A Schur complement for the five-state quantum Potts model on a triangle with a tail

The bonds ⟨ij⟩ are 1–2, 1–3, 2–3, 3–4. Each site has one of five colours. A bond with equal colours has energy J, and each change of one site's colour has amplitude −h. Enclose the lowest eigenvalue E₀ for
  (a) J = −6 on 3–4 and 6 elsewhere; h = 3 on site 4 and 1 elsewhere
  (b) J = 3; h = 2

Bounds, including intermediate ones, are rounded outwards (lower ones down, upper ones up). Percentages come from the rounded numbers as printed.

(a) No off-diagonal element is positive, so by Perron–Frobenius some ground state is nonnegative and has every symmetry. Up to the site permutation (1 2), and renaming the colours, the amplitudes (with their weights) are ψ₁ on AAAA (5), ψ₂ on AAAB (20), ψ₃ on AABA (20), ψ₄ on AABB (20), ψ₅ on AABC (60), ψ₆ on ABAA (40), ψ₇ on ABAB (40), ψ₈ on ABAC (120), ψ₉ on ABCA (120), ψ₁₀ on ABCC (60), ψ₁₁ on ABCD (120). The weight w counts the configurations that share an amplitude. H is symmetric for the squared norm Σ wψ², and ⟨H⟩ = Σ wψ(Hψ)/Σ wψ². On the amplitudes, H acts as
  (Hψ)₁ = 12ψ₁ − 12ψ₂ − 4ψ₃ − 8ψ₆
  (Hψ)₂ = −3ψ₁ + 9ψ₂ − ψ₄ − 3ψ₅ − 2ψ₇ − 6ψ₈
  (Hψ)₃ = −ψ₁ + 3ψ₃ − 3ψ₄ − 9ψ₅ − 2ψ₇ − 6ψ₉
  (Hψ)₄ = −ψ₂ − 3ψ₃ − 12ψ₅ − 2ψ₆ − 6ψ₁₀
  (Hψ)₅ = −ψ₂ − 3ψ₃ − 4ψ₄ − 2ψ₅ − 2ψ₈ − 2ψ₉ − 4ψ₁₁
  (Hψ)₆ = −ψ₁ − ψ₄ − 3ψ₆ − 4ψ₇ − 9ψ₈ − 3ψ₉ − 3ψ₁₀
  (Hψ)₇ = −ψ₂ − ψ₃ − 4ψ₆ + 6ψ₇ − 12ψ₈ − 6ψ₉
  (Hψ)₈ = −ψ₂ − ψ₅ − 3ψ₆ − 4ψ₇ − 3ψ₈ − ψ₉ − ψ₁₀ − 4ψ₁₁
  (Hψ)₉ = −ψ₃ − ψ₅ − ψ₆ − 2ψ₇ − ψ₈ − 7ψ₉ − 3ψ₁₀ − 8ψ₁₁
  (Hψ)₁₀ = −2ψ₄ − 2ψ₆ − 2ψ₈ − 6ψ₉ − 10ψ₁₀ − 8ψ₁₁
  (Hψ)₁₁ = −2ψ₅ − 4ψ₈ − 8ψ₉ − 4ψ₁₀ − 6ψ₁₁

Single out ψ₁₀, which has the lowest diagonal entry. Call its index a, and write Hₐₖ for the coefficient of ψₖ in (Hψ)ₐ. The block Q of the other amplitudes has no positive off-diagonal element. So for any positive vector u, it exceeds the diagonal matrix of the ratios dₖ = (Qu)ₖ/uₖ by a sum of squares. Eliminating those amplitudes then proves H ≥ E, if E is below every dₖ and Σₖ HₐₖHₖₐ/(dₖ − E) ≤ Hₐₐ − E. With u = (1, …, 1) the ratios are −12, −6, −18, −18, −18, −21, −18, −17, −21, −20, and E = −24.91 passes:
  12/(−18 + 24.91) + 6/(−21 + 24.91) + 2/(−17 + 24.91) + 18/(−21 + 24.91) + 32/(−20 + 24.91) ≤ 14.6449 ≤ −10 + 24.91 = 14.91.

With u = (4, 3, 5, 7, 5, 7, 5, 5, 8, 8) the ratios are −16, −47/3, −113/5, −92/7, −114/5, −121/7, −114/5, −104/5, −19, −71/4, and E = −23.2 passes:
  12/(−92/7 + 23.2) + 6/(−121/7 + 23.2) + 2/(−104/5 + 23.2) + 18/(−19 + 23.2) + 32/(−71/4 + 23.2) ≤ 13.1983 ≤ −10 + 23.2 = 13.2.

For an upper bound, ψ = (2, 1, 3, 4, 3, 4, 3, 3, 5, 7, 5) has Hψ = (−32, −34, −68, −96, −68, −93, −68, −69, −115, −162, −116) and ⟨H⟩ = (−320 − 680 − 4080 − 7680 − 12240 − 14880 − 8160 − 24840 − 69000 − 68040 − 69600)/(20 + 20 + 180 + 320 + 540 + 640 + 360 + 1080 + 3000 + 2940 + 3000) ≤ −23.1008. Second-order perturbation theory, Hₐₐ − Σₖ HₐₖHₖₐ/(Hₖₖ − Hₐₐ), gives −10 − 6/5 − 6/7 − 2/7 − 6 − 8 ≈ −26.343, provably too low.

Hence −23.2 ≤ E₀ ≤ −23.1008, a gap of 0.58% of the trial energy's depth below the best unsymmetrized configuration (at −6). Numerically (uncertified) E₀ ≈ −23.1099, so the lower bound has 91% of the slack.

(b) Now
  (Hψ)₁ = 12ψ₁ − 8ψ₂ − 8ψ₃ − 16ψ₆
  (Hψ)₂ = −2ψ₁ + 3ψ₂ − 2ψ₄ − 6ψ₅ − 4ψ₇ − 12ψ₈
  (Hψ)₃ = −2ψ₁ − 3ψ₃ − 2ψ₄ − 6ψ₅ − 4ψ₇ − 12ψ₉
  (Hψ)₄ = −2ψ₂ − 2ψ₃ + 6ψ₄ − 12ψ₅ − 4ψ₆ − 12ψ₁₀
  (Hψ)₅ = −2ψ₂ − 2ψ₃ − 4ψ₄ − 5ψ₅ − 4ψ₈ − 4ψ₉ − 8ψ₁₁
  (Hψ)₆ = −2ψ₁ − 2ψ₄ − 4ψ₇ − 6ψ₈ − 6ψ₉ − 6ψ₁₀
  (Hψ)₇ = −2ψ₂ − 2ψ₃ − 4ψ₆ + 3ψ₇ − 12ψ₈ − 12ψ₉
  (Hψ)₈ = −2ψ₂ − 2ψ₅ − 2ψ₆ − 4ψ₇ − 7ψ₈ − 2ψ₉ − 2ψ₁₀ − 8ψ₁₁
  (Hψ)₉ = −2ψ₃ − 2ψ₅ − 2ψ₆ − 4ψ₇ − 2ψ₈ − 10ψ₉ − 2ψ₁₀ − 8ψ₁₁
  (Hψ)₁₀ = −4ψ₄ − 4ψ₆ − 4ψ₈ − 4ψ₉ − 5ψ₁₀ − 8ψ₁₁
  (Hψ)₁₁ = −4ψ₅ − 8ψ₈ − 8ψ₉ − 4ψ₁₀ − 8ψ₁₁

Single out ψ₉. With u = (1, …, 1) the ratios are −20, −23, −17, −26, −25, −20, −17, −27, −25, −24, and E = −30.56 passes:
  24/(−17 + 30.56) + 8/(−25 + 30.56) + 12/(−20 + 30.56) + 48/(−17 + 30.56) + 4/(−27 + 30.56) + 8/(−25 + 30.56) + 64/(−24 + 30.56) ≤ 20.2035 ≤ −10 + 30.56 = 20.56.

With u = (6, 7, 8, 7, 8, 7, 8, 8, 8, 9) the ratios are −80/3, −181/7, −65/4, −208/7, −101/4, −22, −65/4, −55/2, −25, −200/9, and E = −29.97 passes:
  24/(−65/4 + 29.97) + 8/(−101/4 + 29.97) + 12/(−22 + 29.97) + 48/(−65/4 + 29.97) + 4/(−55/2 + 29.97) + 8/(−25 + 29.97) + 64/(−200/9 + 29.97) ≤ 19.9379 ≤ −10 + 29.97 = 19.97.

For an upper bound, ψ = (4, 5, 6, 5, 6, 5, 6, 6, 7, 6, 7) has Hψ = (−120, −135, −180, −156, −180, −156, −180, −180, −208, −178, −208) and ⟨H⟩ = (−2400 − 13500 − 21600 − 15600 − 64800 − 31200 − 43200 − 129600 − 174720 − 64080 − 174720)/(80 + 500 + 720 + 500 + 2160 + 1000 + 1440 + 4320 + 5880 + 2160 + 5880) = −5253/176 ≤ −29.8465. Second-order perturbation theory gives −10 − 24/7 − 8/5 − 6/5 − 48/13 − 4/3 − 8/5 − 32 ≈ −54.854, provably too low.

Hence −29.97 ≤ E₀ ≤ −29.8465, a gap of 0.41% of the trial energy's depth below the best unsymmetrized configuration (at 0). Numerically E₀ ≈ −29.8556, so the lower bound has 93% of the slack.